# Completing a square for each off-diagonal term: one C–N σ bond and one lone pair of aminoacetonitrile with its N1–C2 bond stretched to 3.25 Å

Aminoacetonitrile (C₂H₄N₂, SMILES NCC#N, with its heavy atoms numbered from the left), with its N1–C2 bond stretched from 1.46 to 3.25 Å. We keep 4 electrons in 3 atom-centred combinations of RHF/cc-pVDZ orbitals, and freeze the other 26. They are 1 = p(N1→C2), 2 = sp(C2→N1), 3 = sp(N1).

H = Σ h_pq E_pq + ½ Σ (pq|rs) (E_pq E_rs − δ_qr E_ps), where E_pq = a†_p↑ a_q↑ + a†_p↓ a_q↓. It is defined by these rounded integrals, in units of 10 millihartree, with h_pq = h_qp and (pq|rs) = (qp|rs) = (rs|pq). Any others are zero.
h11 = −177, h22 = −104, h33 = −207, h13 = −5, h23 = −1
(11|11) = 62, (11|22) = 20, (11|33) = 60, (22|22) = 56, (22|33) = 19, (33|33) = 77
(13|13) = 7
(11|12) = −2, (11|13) = 1, (22|12) = −1, (22|13) = 2, (33|12) = −2

Proved bounds are rounded outwards, the gaps between them come from the printed numbers, and a number after “at most” is rounded up. Means, estimates and other approximate numbers below are rounded one at a time, so a list of them can miss its exact total in the last digit, and one that shows as zero may just be small. The bounds and gains that are used to compare choices come from unrounded coefficients, so a proof with rounded ones can differ from them. Choices that are combined are tuned again together, so their gains do not simply add.

The aim is to bound the lowest energy E with two up and two down electrons from below, by using the Cauchy–Schwarz inequality to trade every term that moves electrons for terms that only count them.

## A trial state

H is small enough to diagonalize numerically, so we use the ground state and its energy to choose a short trial state, allowing up to nine configurations and 30 determinants in all. For an upper bound, mix these configurations, where |↑↓2⟩ means a†_1↑ a†_2↓ a†_3↑ a†_3↓ acting on the vacuum, and so on:
φ1 = |↑↓2⟩ − |↓↑2⟩
φ2 = |202⟩
φ3 = |022⟩
φ4 = |2↑↓⟩ − |2↓↑⟩
The determinant |↑↓2⟩ has the energy −177 − 104 − 2·207 + 77 + 20 + 2·60 + 2·19 − 7 = −447. By the Slater–Condon rules, the lower triangle of ⟨φi|H + 447|φj⟩ is
φ1: 0
φ2: −12, 44
φ3: −10, 0, 34
φ4: 4, −2, 0, 32
Take ψ = 20 φ1 + 5 φ2 + 5 φ3 − 2 φ4. Then ⟨ψ|H + 447|ψ⟩ = −2602 and ⟨ψ|ψ⟩ = 858, so E ≤ −447 − 2602/858 ≤ −450.03.

## The terms to pay for

Write a1 = a_1↑ and b1 = a_1↓, x1 = a1†a1 and y1 = b1†b1 for their occupations, x1′ = 1 − x1, and so on. Let D be the part of H that is diagonal in these occupations. The ground state can be taken even or odd under reversing all spins. Then a term and its mirror image have the same mean, so we add their coefficients, and we average over each determinant and its mirror image. Measured from −447, D has the values
|↑↓2⟩ 0, |2↑↓⟩ 16, |022⟩ 34, |202⟩ 44, |↑2↓⟩ 49, |220⟩ 83

The amplitude of a single hop can depend on the other occupations. Wherever the hop can act, we can rewrite it by using x + x′ = 1 and the fixed numbers of electrons: the x′ add up to 1 and the y′ add up to 1. We choose the form whose pieces will be cheapest, which usually means factors that are rarely 1 in ψ:
a2†a1: −4 y1 − 2 y2 − 4 x3 − 4 y3 becomes −10 y1′ − 12 y2′ − 10 y3′
a3†a1: −10 + 2 y1 + 4 x2 + 4 y2 becomes −2 y1′ − 4 y2′
a3†a2: −2 becomes −2 y1′ − 2 y2′ − 2 y3′

The rest of H is then Σ t (X + X†), with these terms.

| term | X | t | 2t ⟨X⟩ in ψ |
| --- | --- | --- | --- |
| 1 | a1†b3†b1a3 | 7 | 0.00 |
| 2 | a3†b3†b1a1 | 7 | 0.00 |
| 3 | y1′a2†a1 | −10 | −2.33 |
| 4 | y2′a2†a1 | −12 | −2.80 |
| 5 | y3′a2†a1 | −10 | 0.00 |
| 6 | y1′a3†a1 | −2 | 0.00 |
| 7 | y2′a3†a1 | −4 | −0.37 |
| 8 | y1′a3†a2 | −2 | 0.00 |
| 9 | y2′a3†a2 | −2 | 0.05 |
| 10 | y3′a3†a2 | −2 | 0.00 |

## Choosing how to factor each term

If X = ±A†B, and α and β are positive with αβ ≥ t², then
α A†A + β B†B + t (X + X†) = (αA ± tB)†(αA ± tB)/α + (β − t²/α) B†B ≥ 0.
So the term can be traded for −α A†A − β B†B, which is diagonal. In a state where these two have the means p and q, the best ratio is α/β = q/p, and the trade costs 2|t| √(pq). We want the factoring with the smallest pq, among those with at most two fermion operators in each factor. To estimate p and q, use ψ, adding 0.001 to the probability of every determinant, without normalizing again, so that none is free.

Term 2, a3†b3†b1a1:
(b3a3)†(b1a1): ⟨x3y3⟩ ≈ 0.9947 and ⟨x1y1⟩ ≈ 0.0425, which costs about 2.88
−(b1†a3)†(b3†a1): ⟨x3y1′⟩ ≈ 0.4973 and ⟨x1y3′⟩ ≈ 0.0067, which costs about 0.81
(a1†a3)†(b3†b1): ⟨x1′x3⟩ ≈ 0.4983 and ⟨y1y3′⟩ ≈ 0.0077, which costs about 0.87
(b1†b3)†(a3†a1): ⟨y1′y3⟩ ≈ 0.4983 and ⟨x1x3′⟩ ≈ 0.0077, which costs about 0.87
−(a1†b3)†(a3†b1): ⟨x1′y3⟩ ≈ 0.4973 and ⟨x3′y1⟩ ≈ 0.0067, which costs about 0.81
(a1†b1†)†(a3†b3†): ⟨x1′y1′⟩ ≈ 0.030 and ⟨x3′y3′⟩ ≈ 0.001, which costs about 0.08
Take (a1†b1†)†(a3†b3†).

Term 3, y1′a2†a1:
(b1†a2)†(b1†a1): ⟨x2y1′⟩ ≈ 0.031 and ⟨x1y1′⟩ ≈ 0.468, which costs about 2.41
−(a1†b1†)†(a2†b1†): ⟨x1′y1′⟩ ≈ 0.030 and ⟨x2′y1′⟩ ≈ 0.467, which costs about 2.37
(y1′)†(a2†a1): ⟨y1′⟩ ≈ 0.498 and ⟨x1x2′⟩ ≈ 0.503, which costs about 10.01
(a1†a2)†(y1′): ⟨x1′x2⟩ ≈ 0.4983 and ⟨y1′⟩ ≈ 0.4983, which costs about 9.97
Take −(a1†b1†)†(a2†b1†).

Term 4, y2′a2†a1:
(b2†a2)†(b2†a1): ⟨x2y2′⟩ ≈ 0.4729 and ⟨x1y2′⟩ ≈ 0.0358, which costs about 3.12
−(a1†b2†)†(a2†b2†): ⟨x1′y2′⟩ ≈ 0.4672 and ⟨x2′y2′⟩ ≈ 0.0301, which costs about 2.85
(y2′)†(a2†a1): ⟨y2′⟩ ≈ 0.503 and ⟨x1x2′⟩ ≈ 0.503, which costs about 12.07
(a1†a2)†(y2′): ⟨x1′x2⟩ ≈ 0.4983 and ⟨y2′⟩ ≈ 0.5030, which costs about 12.02
Take −(a1†b2†)†(a2†b2†).

Term 5, y3′a2†a1:
(b3†a2)†(b3†a1): ⟨x2y3′⟩ ≈ 0.002 and ⟨x1y3′⟩ ≈ 0.007, which costs about 0.07
−(a1†b3†)†(a2†b3†): ⟨x1′y3′⟩ ≈ 0.001 and ⟨x2′y3′⟩ ≈ 0.006, which costs about 0.05
(y3′)†(a2†a1): ⟨y3′⟩ ≈ 0.0077 and ⟨x1x2′⟩ ≈ 0.5030, which costs about 1.24
(a1†a2)†(y3′): ⟨x1′x2⟩ ≈ 0.4983 and ⟨y3′⟩ ≈ 0.0077, which costs about 1.24
Take −(a1†b3†)†(a2†b3†).

Term 7, y2′a3†a1:
(b2†a3)†(b2†a1): ⟨x3y2′⟩ ≈ 0.497 and ⟨x1y2′⟩ ≈ 0.036, which costs about 1.07
−(a1†b2†)†(a3†b2†): ⟨x1′y2′⟩ ≈ 0.4672 and ⟨x3′y2′⟩ ≈ 0.0057, which costs about 0.41
(y2′)†(a3†a1): ⟨y2′⟩ ≈ 0.5030 and ⟨x1x3′⟩ ≈ 0.0077, which costs about 0.50
(a1†a3)†(y2′): ⟨x1′x3⟩ ≈ 0.4983 and ⟨y2′⟩ ≈ 0.5030, which costs about 4.01
Take −(a1†b2†)†(a3†b2†).

## Balancing the squares

Factor the other terms by the same rule. The bound will be the lowest value of what is left of D, so no determinant may be lowered too far. Each proof is tuned with a small margin for rounding and a slight preference for small α and β, which can lower its bound a little. With the ratios that suit ψ, |022⟩ would be left at about −7.0. Shifting the ratios numerically, to make the lowest value as high as possible, gives these.

| term | t | X | α A†A | β B†B | slack in ψ |
| --- | --- | --- | --- | --- | --- |
| 1 | 7 | (a3†b1†)†(a1†b3†) | 7 x3′y1′ | 7 x1′y3′ | 0.00 |
| 2 | 7 | (a1†b1†)†(a3†b3†) | 0.66 x1′y1′ | 75 x3′y3′ | 0.02 |
| 3 | −10 | −(a1†b1†)†(a2†b1†) | 36.1 x1′y1′ | 2.78 x2′y1′ | 0.02 |
| 4 | −12 | −(a1†b2†)†(a2†b2†) | 3.13 x1′y2′ | 46.1 x2′y2′ | 0.01 |
| 5 | −10 | −(a1†b3†)†(a2†b3†) | 30.4 x1′y3′ | 3.29 x2′y3′ | 0.02 |
| 6 | −2 | −(a1†b1†)†(a3†b1†) | 0.34 x1′y1′ | 12 x3′y1′ | 0.01 |
| 7 | −4 | −(a1†b2†)†(a3†b2†) | 0.54 x1′y2′ | 30 x3′y2′ | 0.02 |
| 8 | −2 | −(a2†b1†)†(a3†b1†) | 0.09 x2′y1′ | 46 x3′y1′ | 0.04 |
| 9 | −2 | −(a2†b2†)†(a3†b2†) | 1.01 x2′y2′ | 3.99 x3′y2′ | 0.09 |
| 10 | −2 | −(a2†b3†)†(a3†b3†) | 0.4 x2′y3′ | 10 x3′y3′ | 0.00 |

What is left of D is
|↑↓2⟩ −3.27, |2↑↓⟩ −2.84, |022⟩ −3.1, |202⟩ −3.11, |↑2↓⟩ −2.2, |220⟩ −2
Its lowest value gives E ≥ −447 − 3.27 = −450.27. That is at most 0.24 below the upper bound. The slacks in the table account for 0.23, and determinants that are left above the lowest for 0.01.

## Looking for better squares

No ratios can do much better with these squares, because they can't rule out a mixture of determinants with about these probabilities, each including its mirror image, in which the terms lower the energy by as much as the squares allow:
|↑↓2⟩ 0.917, |2↑↓⟩ 0.015, |022⟩ 0.035, |202⟩ 0.031, |↑2↓⟩ 0.0017, |220⟩ 0.00030
These are rounded, and any under 0.000001 are left out, so they may not add up to exactly 1.

A new square can help only if it rules that mixture out.
- Another factoring can help only if its pq is smaller for the mixture.
- Putting 1 = a†a + aa† between A† and B, for any spin orbital, gives factors with one more fermion operator, which lower fewer determinants.
- A square of two products lets its term lower the energy, whatever its sign in ψ. If the term doesn't really lower the energy, add a third product that cancels the other two on ψ. Its cross terms change other terms' coefficients.

For each term, we scan all the other factorings, and all the ways to insert 1 just once in its present factoring, to find which cost least for the mixture. We also scan the terms' factors for a third product that cancels well. The candidates are the most promising few of each kind, judged by their costs and by the terms' signs in ψ.

With the best unrounded ratios, the squares so far give about −450.24. Here are the candidates that the scan picks, with costs from the unrounded probabilities, and each with the rise from that when all the ratios are balanced again (computed, not proved).
1. Factor some of term 5 as (b3†a2)†(b3†a1). Its cost for the mixture goes from 0.05 to 0.06. Rise: 0.00.
2. Square a1†b1† + a3†b1† + 0.25 a2†b1† for term 6. That term's full cost for the mixture is 0.02, and it contributes 0.00 in ψ. Rise: 0.04.
3. Square a2†b2† + a3†b2† + 0.35 a1†b2† for term 9. That term's full cost for the mixture is 0.06, and it contributes 0.05 in ψ. Rise: 0.11.
4. Factor some of term 10 as (b3†a3)†(b3†a2). Its cost for the mixture goes from 0.01 to 0.01. Rise: 0.00.
We add them in turn, largest rise first, and keep up to four that each gain more than 0.03 plus 6% of the gap to the upper bound, both alone and on top of those already kept. If together they close less than 15% of that gap, we keep none.
Take candidate 3, for a bound of about −450.13.

We scan again, and try three candidates, but none adds enough to keep. The best would raise the bound by about 0.03 (computed, not proved).

## The improved proof

With |A|² = A†A, subtract
11.4|a2†b2† + a3†b2† + 0.35 a1†b2†|², which takes 11.4 x2′y2′ + 11.4 x3′y2′ + 1.3965 x1′y2′ from D
That leaves t = −8.01 for term 4, t = −0.01 for term 7 and t = 9.4 for term 9.

| term | t | X | α A†A | β B†B | slack in ψ |
| --- | --- | --- | --- | --- | --- |
| 1 | 7 | (a3†b1†)†(a1†b3†) | 7 x3′y1′ | 7 x1′y3′ | 0.00 |
| 2 | 7 | (a1†b1†)†(a3†b3†) | 0.64 x1′y1′ | 77 x3′y3′ | 0.02 |
| 3 | −10 | −(a1†b1†)†(a2†b1†) | 36.1 x1′y1′ | 2.78 x2′y1′ | 0.02 |
| 4 | −8.01 | −(a1†b2†)†(a2†b2†) | 2.04 x1′y2′ | 31.6 x2′y2′ | 0.00 |
| 5 | −10 | −(a1†b3†)†(a2†b3†) | 26.3 x1′y3′ | 3.81 x2′y3′ | 0.02 |
| 6 | −2 | −(a1†b1†)†(a3†b1†) | 0.31 x1′y1′ | 13 x3′y1′ | 0.01 |
| 7 | −0.01 | −(a1†b2†)†(a3†b2†) | 0.01 x1′y2′ | 0.09 x3′y2′ | 0.00 |
| 8 | −2 | −(a2†b1†)†(a3†b1†) | 0.09 x2′y1′ | 49 x3′y1′ | 0.04 |
| 9 | 9.4 | −(a2†b2†)†(a3†b2†) | 3.95 x2′y2′ | 22.4 x3′y2′ | 0.00 |
| 10 | −2 | −(a2†b3†)†(a3†b3†) | 0.48 x2′y3′ | 8.4 x3′y3′ | 0.00 |

What is left of D is
|↑↓2⟩ −3.15825, |2↑↓⟩ −3.09, |022⟩ −3.05, |202⟩ −2.95, |↑2↓⟩ −2.15, |220⟩ −2.4
Its lowest value gives E ≥ −447 − 3.15825 = −450.15825. That is at most 0.13 below the upper bound. The slacks in the table account for 0.11, the squares of three products for 0.00, and determinants that are left above the lowest for 0.01. Rounding accounts for the remaining 0.01.

## Result

So, rounding outwards, −450.16 ≤ E ≤ −450.03 is proved for this Hamiltonian. The window is 0.13 wide (about 1.3 millihartree), against the 3.03 by which the upper bound lies below the lowest determinant. Diagonalizing in floating point gives E ≈ −450.07, which isn't part of the proof.

# The same method for one C–N σ bond and one lone pair of aminoacetonitrile with its N1–C2 bond stretched to 1.95 Å

Aminoacetonitrile (C₂H₄N₂, SMILES NCC#N, with its heavy atoms numbered from the left), with its N1–C2 bond stretched from 1.46 to 1.95 Å. We keep 4 electrons in 3 atom-centred combinations of RHF/cc-pVDZ orbitals, and freeze the other 26. They are 1 = sp(N1→C2), 2 = sp(C2→N1), 3 = sp(N1).

H = Σ h_pq E_pq + ½ Σ (pq|rs) (E_pq E_rs − δ_qr E_ps), where E_pq = a†_p↑ a_q↑ + a†_p↓ a_q↓. It is defined by these rounded integrals, in units of 10 millihartree, with h_pq = h_qp and (pq|rs) = (qp|rs) = (rs|pq). Any others are zero.
h11 = −209, h22 = −143, h33 = −213, h12 = −17, h13 = −14, h23 = −5
(11|11) = 75, (11|22) = 37, (11|33) = 62, (22|22) = 68, (22|33) = 30, (33|33) = 74
(12|12) = 1, (13|13) = 6
(11|12) = −1, (11|13) = 4, (22|13) = 3, (22|23) = −1, (33|12) = −2, (33|13) = 2, (33|23) = 1

The aim is to bound the lowest energy E with two up and two down electrons from below, by using the Cauchy–Schwarz inequality to trade every term that moves electrons for terms that only count them.

## A trial state

H is small enough to diagonalize numerically, so we use the ground state and its energy to choose a short trial state, allowing up to nine configurations and 30 determinants in all. For an upper bound, mix these configurations, where |↑↓2⟩ means a†_1↑ a†_2↓ a†_3↑ a†_3↓ acting on the vacuum, and so on:
φ1 = |↑↓2⟩ − |↓↑2⟩
φ2 = |202⟩
φ3 = |022⟩
φ4 = |2↑↓⟩ − |2↓↑⟩
φ5 = |220⟩
The determinant |↑↓2⟩ has the energy −209 − 143 − 2·213 + 74 + 37 + 2·62 + 2·30 − 6 = −489. By the Slater–Condon rules, the lower triangle of ⟨φi|H + 489|φj⟩ is
φ1: 2
φ2: −44, 30
φ3: −42, 1, 39
φ4: 10, −8, 0, 22
φ5: 0, 0, 6, −12, 74
Take ψ = 50 φ1 + 37 φ2 + 31 φ3 − 3 φ4 − 2 φ5. Then ⟨ψ|H + 489|ψ⟩ = −208775 and ⟨ψ|ψ⟩ = 7352, so E ≤ −489 − 208775/7352 ≤ −517.39.

## The terms to pay for

The ground state can be taken even or odd under reversing all spins. Then a term and its mirror image have the same mean, so we add their coefficients, and we average over each determinant and its mirror image. Measured from −489, D has the values
|↑↓2⟩ 0, |2↑↓⟩ 11, |202⟩ 30, |022⟩ 39, |↑2↓⟩ 44, |220⟩ 74

The amplitude of a single hop can depend on the other occupations. Wherever the hop can act, we can rewrite it by using x + x′ = 1 and the fixed numbers of electrons: the x′ add up to 1 and the y′ add up to 1. We choose the form whose pieces will be cheapest, which usually means factors that are rarely 1 in ψ:
a2†a1: −34 − 2 y1 − 4 x3 − 4 y3 becomes −42 y1′ − 44 y2′ − 40 y3′
a3†a1: −28 + 8 y1 + 6 x2 + 6 y2 + 4 y3 becomes −12 y1′ − 10 y2′ − 8 y3′
a3†a2: −10 − 2 y2 + 2 y3 becomes −10 y1′ − 8 y2′ − 12 y3′

The rest of H is then Σ t (X + X†), with these terms.

| term | X | t | 2t ⟨X⟩ in ψ |
| --- | --- | --- | --- |
| 1 | a1†b2†b1a2 | 1 | 0.68 |
| 2 | a1†b3†b1a3 | 6 | 0.00 |
| 3 | a2†b2†b1a1 | 1 | 0.31 |
| 4 | a3†b3†b1a1 | 6 | −0.10 |
| 5 | y1′a2†a1 | −42 | −17.71 |
| 6 | y2′a2†a1 | −44 | −22.14 |
| 7 | y3′a2†a1 | −40 | 0.00 |
| 8 | y1′a3†a1 | −12 | 0.00 |
| 9 | y2′a3†a1 | −10 | −0.41 |
| 10 | y3′a3†a1 | −8 | 0.00 |
| 11 | y1′a3†a2 | −10 | 0.00 |
| 12 | y2′a3†a2 | −8 | 0.24 |
| 13 | y3′a3†a2 | −12 | −0.02 |

## Choosing how to factor each term

Term 1, a1†b2†b1a2:
(b2a1)†(b1a2): ⟨x1y2⟩ ≈ 0.346 and ⟨x2y1⟩ ≈ 0.346, which costs about 0.69
−(b1†a1)†(b2†a2): ⟨x1y1′⟩ ≈ 0.3420 and ⟨x2y2′⟩ ≈ 0.3433, which costs about 0.69
(a2†a1)†(b2†b1): ⟨x1x2′⟩ ≈ 0.530 and ⟨y1y2′⟩ ≈ 0.530, which costs about 1.06
(b1†b2)†(a1†a2): ⟨y1′y2⟩ ≈ 0.474 and ⟨x1′x2⟩ ≈ 0.474, which costs about 0.95
−(a2†b2)†(a1†b1): ⟨x2′y2⟩ ≈ 0.3433 and ⟨x1′y1⟩ ≈ 0.3420, which costs about 0.69
(a2†b1†)†(a1†b2†): ⟨x2′y1′⟩ ≈ 0.341 and ⟨x1′y2′⟩ ≈ 0.341, which costs about 0.68
Take (a2†b1†)†(a1†b2†).

Term 4, a3†b3†b1a1:
(b3a3)†(b1a1): ⟨x3y3⟩ ≈ 1.0010 and ⟨x1y1⟩ ≈ 0.1932, which costs about 5.28
−(b1†a3)†(b3†a1): ⟨x3y1′⟩ ≈ 0.4728 and ⟨x1y3′⟩ ≈ 0.0038, which costs about 0.51
(a1†a3)†(b3†b1): ⟨x1′x3⟩ ≈ 0.4738 and ⟨y1y3′⟩ ≈ 0.0048, which costs about 0.57
(b1†b3)†(a3†a1): ⟨y1′y3⟩ ≈ 0.4738 and ⟨x1x3′⟩ ≈ 0.0048, which costs about 0.57
−(a1†b3)†(a3†b1): ⟨x1′y3⟩ ≈ 0.4728 and ⟨x3′y1⟩ ≈ 0.0038, which costs about 0.51
(a1†b1†)†(a3†b3†): ⟨x1′y1′⟩ ≈ 0.1317 and ⟨x3′y3′⟩ ≈ 0.0015, which costs about 0.17
Take (a1†b1†)†(a3†b3†).

Term 5, y1′a2†a1:
(b1†a2)†(b1†a1): ⟨x2y1′⟩ ≈ 0.13271 and ⟨x1y1′⟩ ≈ 0.34204, which costs about 17.90
−(a1†b1†)†(a2†b1†): ⟨x1′y1′⟩ ≈ 0.1317 and ⟨x2′y1′⟩ ≈ 0.3410, which costs about 17.80
(y1′)†(a2†a1): ⟨y1′⟩ ≈ 0.4738 and ⟨x1x2′⟩ ≈ 0.5305, which costs about 42.11
(a1†a2)†(y1′): ⟨x1′x2⟩ ≈ 0.4738 and ⟨y1′⟩ ≈ 0.4738, which costs about 39.80
Take −(a1†b1†)†(a2†b1†).

Term 6, y2′a2†a1:
(b2†a2)†(b2†a1): ⟨x2y2′⟩ ≈ 0.3433 and ⟨x1y2′⟩ ≈ 0.1894, which costs about 22.44
−(a1†b2†)†(a2†b2†): ⟨x1′y2′⟩ ≈ 0.34104 and ⟨x2′y2′⟩ ≈ 0.18721, which costs about 22.24
(y2′)†(a2†a1): ⟨y2′⟩ ≈ 0.5305 and ⟨x1x2′⟩ ≈ 0.5305, which costs about 46.68
(a1†a2)†(y2′): ⟨x1′x2⟩ ≈ 0.4738 and ⟨y2′⟩ ≈ 0.5305, which costs about 44.12
Take −(a1†b2†)†(a2†b2†).

Term 9, y2′a3†a1:
(b2†a3)†(b2†a1): ⟨x3y2′⟩ ≈ 0.5283 and ⟨x1y2′⟩ ≈ 0.1894, which costs about 6.33
−(a1†b2†)†(a3†b2†): ⟨x1′y2′⟩ ≈ 0.3410 and ⟨x3′y2′⟩ ≈ 0.0022, which costs about 0.55
(y2′)†(a3†a1): ⟨y2′⟩ ≈ 0.5305 and ⟨x1x3′⟩ ≈ 0.0048, which costs about 1.01
(a1†a3)†(y2′): ⟨x1′x3⟩ ≈ 0.4738 and ⟨y2′⟩ ≈ 0.5305, which costs about 10.03
Take −(a1†b2†)†(a3†b2†).

## Balancing the squares

Factor the other terms by the same rule. With the ratios that suit ψ, |↑2↓⟩ would be left at about −158.0. Shifting the ratios numerically, to make the lowest value as high as possible, gives these.

| term | t | X | α A†A | β B†B | slack in ψ |
| --- | --- | --- | --- | --- | --- |
| 1 | 1 | (a2†b1†)†(a1†b2†) | x2′y1′ | x1′y2′ | 1.36 |
| 2 | 6 | (a3†b1†)†(a1†b3†) | 6 x3′y1′ | 6 x1′y3′ | 0.00 |
| 3 | 1 | (a1†b1†)†(a2†b2†) | 1.17 x1′y1′ | 0.86 x2′y2′ | 0.63 |
| 4 | 6 | (a1†b1†)†(a3†b3†) | 0.8 x1′y1′ | 45 x3′y3′ | 0.03 |
| 5 | −42 | −(a1†b1†)†(a2†b1†) | 66.1 x1′y1′ | 26.69 x2′y1′ | 0.01 |
| 6 | −44 | −(a1†b2†)†(a2†b2†) | 32.76 x1′y2′ | 59.1 x2′y2′ | 0.00 |
| 7 | −40 | −(a1†b3†)†(a2†b3†) | 54.7 x1′y3′ | 29.26 x2′y3′ | 0.04 |
| 8 | −12 | −(a1†b1†)†(a3†b1†) | 3.97 x1′y1′ | 36.3 x3′y1′ | 0.52 |
| 9 | −10 | −(a1†b2†)†(a3†b2†) | 2.88 x1′y2′ | 34.8 x3′y2′ | 0.61 |
| 10 | −8 | −(a1†b3†)†(a3†b3†) | 3.2 x1′y3′ | 20 x3′y3′ | 0.01 |
| 11 | −10 | −(a2†b1†)†(a3†b1†) | 2.1 x2′y1′ | 47.7 x3′y1′ | 0.71 |
| 12 | −8 | −(a2†b2†)†(a3†b2†) | 3.1 x2′y2′ | 20.7 x3′y2′ | 0.84 |
| 13 | −12 | −(a2†b3†)†(a3†b3†) | 3.5 x2′y3′ | 41.2 x3′y3′ | 0.01 |

What is left of D is
|↑↓2⟩ −33.215, |2↑↓⟩ −33.13, |202⟩ −33.06, |022⟩ −33.04, |↑2↓⟩ −32.95, |220⟩ −32.2
Its lowest value gives E ≥ −489 − 33.215 = −522.215. That is at most 4.83 below the upper bound. The slacks in the table account for 4.77, and determinants that are left above the lowest for 0.05. Rounding accounts for the remaining 0.01.

## Looking for better squares

No ratios can do much better with these squares, because they can't rule out a mixture of determinants with about these probabilities, each including its mirror image, in which the terms lower the energy by as much as the squares allow:
|↑↓2⟩ 0.622, |2↑↓⟩ 0.051, |202⟩ 0.172, |022⟩ 0.125, |↑2↓⟩ 0.027, |220⟩ 0.0022
These are rounded, and any under 0.000001 are left out, so they may not add up to exactly 1.

With the best unrounded ratios, the squares so far give about −522.14. Here are the candidates that the scan picks, with costs from the unrounded probabilities, and each with the rise from that when all the ratios are balanced again (computed, not proved).
1. Factor some of term 1 as −(b1†a1)†(b2†a2). Its cost for the mixture goes from 0.62 to 0.66. Rise: 0.00.
2. Factor some of term 3 as −(b1†a2)†(b2†a1). Its cost for the mixture goes from 0.29 to 0.33. Rise: 0.00.
3. Square a1†b1† + a2†b1† − 0.38 a1†b2† for term 5. That term's full cost for the mixture is 16.58, and it contributes −17.71 in ψ. Rise: 0.00.
4. Square a1†b2† + a2†b2† + 0.42 a1†b1† for term 6. That term's full cost for the mixture is 20.35, and it contributes −22.14 in ψ. Rise: 0.57.
5. Square a2†b2† + a3†b2† + 0.8 a1†b2† for term 12. That term's full cost for the mixture is 1.06, and it contributes 0.24 in ψ. Rise: 1.58.
Take candidates 4 and 5, for a bound of about −519.97.

What can't be ruled out now is a mixture of determinants with about these probabilities, each including its mirror image, in which the terms lower the energy by as much as the squares allow:
|↑↓2⟩ 0.670, |2↑↓⟩ 0.015, |202⟩ 0.162, |022⟩ 0.131, |↑2↓⟩ 0.020, |220⟩ 0.0015
These are rounded, and any under 0.000001 are left out, so they may not add up to exactly 1.

With the best unrounded ratios, the squares so far give about −519.97. Here are the candidates that the scan picks, with costs from the unrounded probabilities, and each with the rise from that when all the ratios are balanced again (computed, not proved).
1. Factor some of term 1 as −(b1†a1)†(b2†a2). Its cost for the mixture goes from 0.67 to 0.69. Rise: 0.00.
2. Square a2†b1† + a1†b2† + 2.7 a2†b2† for term 1. That term's full cost for the mixture is 0.67, and it contributes 0.68 in ψ. Rise: 1.33.
3. Factor some of term 3 as −(b1†a2)†(b2†a1). Its cost for the mixture goes from 0.29 to 0.31. Rise: 0.00.
4. Square a1†b1† + a2†b1† − 0.38 a1†b2† for term 5. That term's full cost for the mixture is 17.59, and it contributes −17.71 in ψ. Rise: 0.00.
5. Square a2†b1† + a3†b1† + 1.6 a1†b1† for term 11. That term's full cost for the mixture is 1.17, and it contributes 0.00 in ψ. Rise: 1.10.
Take candidates 2 and 5, for a bound of about −517.49.

We allow only two rounds, so we stop here.

## The improved proof

With |A|² = A†A, subtract
12.5|a2†b2† + a3†b2† + 0.8 a1†b2†|², which takes 12.5 x2′y2′ + 12.5 x3′y2′ + 8 x1′y2′ from D
25|a1†b2† + a2†b2† + 0.42 a1†b1†|², which takes 25 x1′y2′ + 25 x2′y2′ + 4.41 x1′y1′ from D
|a2†b1† + a1†b2† + 2.7 a2†b2†|², which takes x2′y1′ + x1′y2′ + 7.29 x2′y2′ from D
10|a2†b1† + a3†b1† + 1.6 a1†b1†|², which takes 10 x2′y1′ + 10 x3′y1′ + 25.6 x1′y1′ from D
That leaves t = 0 for term 1, t = −9.5 for term 3, t = −15.5 for term 5, t = −3.6 for term 6, t = 4 for term 8, t = 0 for term 9, t = 0 for term 11 and t = 4.5 for term 12.

| term | t | X | α A†A | β B†B | slack in ψ |
| --- | --- | --- | --- | --- | --- |
| 2 | 6 | (a3†b1†)†(a1†b3†) | 6 x3′y1′ | 6 x1′y3′ | 0.00 |
| 3 | −9.5 | (a1†b1†)†(a2†b2†) | 11.1 x1′y1′ | 8.14 x2′y2′ | 0.00 |
| 4 | 6 | (a1†b1†)†(a3†b3†) | 0.5 x1′y1′ | 72 x3′y3′ | 0.00 |
| 5 | −15.5 | −(a1†b1†)†(a2†b1†) | 25.3 x1′y1′ | 9.5 x2′y1′ | 0.00 |
| 6 | −3.6 | −(a1†b2†)†(a2†b2†) | 2.59 x1′y2′ | 5.01 x2′y2′ | 0.00 |
| 7 | −40 | −(a1†b3†)†(a2†b3†) | 68.2 x1′y3′ | 23.47 x2′y3′ | 0.03 |
| 8 | 4 | −(a1†b1†)†(a3†b1†) | 0.35 x1′y1′ | 46 x3′y1′ | 0.05 |
| 10 | −8 | −(a1†b3†)†(a3†b3†) | 7.73 x1′y3′ | 8.29 x3′y3′ | 0.00 |
| 12 | 4.5 | −(a2†b2†)†(a3†b2†) | 0.57 x2′y2′ | 36 x3′y2′ | 0.01 |
| 13 | −12 | −(a2†b3†)†(a3†b3†) | 6.8 x2′y3′ | 21.2 x3′y3′ | 0.00 |

What is left of D is
|↑↓2⟩ −28.545, |2↑↓⟩ −28.385, |202⟩ −28.51, |022⟩ −28.26, |↑2↓⟩ −27.965, |220⟩ −27.49
Its lowest value gives E ≥ −489 − 28.545 = −517.545. That is at most 0.16 below the upper bound. The slacks in the table account for 0.09, the squares of three products for 0.00, and determinants that are left above the lowest for 0.04. Rounding accounts for the remaining 0.03.

## Result

So, rounding outwards, −517.55 ≤ E ≤ −517.39 is proved for this Hamiltonian. The window is 0.16 wide (about 1.6 millihartree), against the 28.39 by which the upper bound lies below the lowest determinant. Diagonalizing in floating point gives E ≈ −517.40, which isn't part of the proof.